Bounds along a uniform stretch of LiHe₂H⁶⁺ (line)

Two electrons move in the continuum around fixed nuclei: He(1), He(2), Li and H lie on a line in that order, with spacing R. In atomic units Ĥ = h₁ + h₂ + 1/r₁₂ + 17.6666…/R, with h = −∇²/2 − 2/r_He(1) − 2/r_He(2) − 3/r_Li − 1/r_H, and the last term of Ĥ is the Coulomb energy among the centres. The point group is C∞v, of whose rotations about the z axis only multiples of 45° are used to sort the states. Enclose the lowest singlet and triplet at R = 0.8, 1.25 and 2, and the two-electron levels between those sizes.

Bounds are rounded outwards (lower ones down, upper ones up), with a²L rounded down and the tangents' coefficients up. Gaps come from the printed numbers.

Certified lower bounds on the lowest few levels of h are:

R | 1σ | 2σ | 3σ | 4σ | 1π
0.8 | −9.768 | −7.431 | −5.061 | −3.968 | −4.782
1.25 | −7.782 | −6.097 | −4.662 | −3.674 | −3.871
2 | −6.510 | −4.753 | −3.910 | −3.042 | −3.016

The electrons' repulsion is positive, so filling those levels gives a lower bound, called bare. Bazley's bound restores part of the repulsion, by the Cauchy–Schwarz inequality 1/r₁₂ ≥ (Q r₁₂ Q)⁻¹ on a set Q of orbital pairs. Correlated Gaussians give the upper bound. If that lies below Bazley's bound ρ on the next level of the same symmetry (or a later one, if several are treated together), their residual, weighted by the inverse kinetic energy, gives a third lower bound (Temple and Lehmann). The lowest singlet has no node and so is totally symmetric, while for other spins the lower bounds are taken over every symmetry and Gaussians are tried in the likeliest. The leading configurations' weights are uncertified. These first tables omit the Coulomb energy among the centres, and give in brackets the gap to the upper bound as a share of the trial function's mean electron repulsion W.

R | lowest singlet found | W | bare | Bazley | ρ | best enclosure
0.8 | ¹Σ⁺ (1σ)² 96% | 1.486 | −19.536 | −17.998 (6.7%) | −15.881 | [−17.898877, −17.898742] (0.0091%)
1.25 | ¹Σ⁺ (1σ)² 89%, 1σ 2σ 8% | 1.317 | −15.564 | −14.118 (7.8%) | −12.966 | [−14.015584, −14.015372] (0.016%)
2 | ¹Σ⁺ (1σ)² 92%, 1σ 2σ 5% | 1.469 | −13.020 | −11.470 (9.4%) | −10.732 | [−11.3327248, −11.3326329] (0.0063%)

R | lowest triplet found | W | bare | Bazley | ρ | best enclosure
0.8 | ³Σ⁺ 1σ 2σ 99% | 0.859 | −17.199 | −16.322 (2.4%) | −14.007 | [−16.301798, −16.301624] (0.020%)
1.25 | ³Σ⁺ 1σ 2σ 98% | 0.655 | −13.879 | −13.204 (2.1%) | −11.897 | [−13.190634, −13.190400] (0.036%)
2 | ³Σ⁺ 1σ 2σ 98% | 0.478 | −11.263 | −10.773 (2.1%) | −10.13 | [−10.763148, −10.762941] (0.043%)

R | triplet − singlet with Bazley's bounds | with the best
0.8 | [1.576742, 1.696376] | [1.596944, 1.597253]
1.25 | [0.811372, 0.927600] | [0.824738, 0.825184]
2 | [0.5596329, 0.707059] | [0.5694849, 0.5697838]

Scaling lengths by R turns R²Ĥ into a kinetic energy plus R times a fixed potential, so for the total energy R²E is concave. At each size a, adding the centres' unrounded energy gives totals L ≤ E ≤ U. Chords of a²L bound R²E from below, and the trial function, of kinetic energy T, gives the tangent a²T + a(U − T)R from above. U is raised by 0.0001, which covers the rounding of T for R ≥ a/2.

a | singlet [L, U] | T | a²L | tangent | halfway to the next size
0.8 | [4.1844, 4.1847] | 7.7301 | 2.6780 | 4.9473 − 2.8363R | E(1.025) ∈ [1.36, 1.95]
1.25 | [0.1177, 0.1181] | 6.7996 | 0.1839 | 10.6244 − 8.3518R | E(1.625) ∈ [−1.86, −1.11]
2 | [−2.4994, −2.4991] | 7.0368 | −9.9976 | 28.1472 − 19.0718R | —

a | triplet [L, U] | T | a²L | tangent | halfway to the next size
0.8 | [5.7815, 5.7819] | 8.5751 | 3.7001 | 5.4881 − 2.2345R | E(1.025) ∈ [2.46, 3.05]
1.25 | [0.9426, 0.9431] | 7.0715 | 1.4728 | 11.0493 − 7.6605R | E(1.625) ∈ [−1.19, −0.52]
2 | [−1.9299, −1.9295] | 6.5264 | −7.7196 | 26.1056 − 16.9118R | —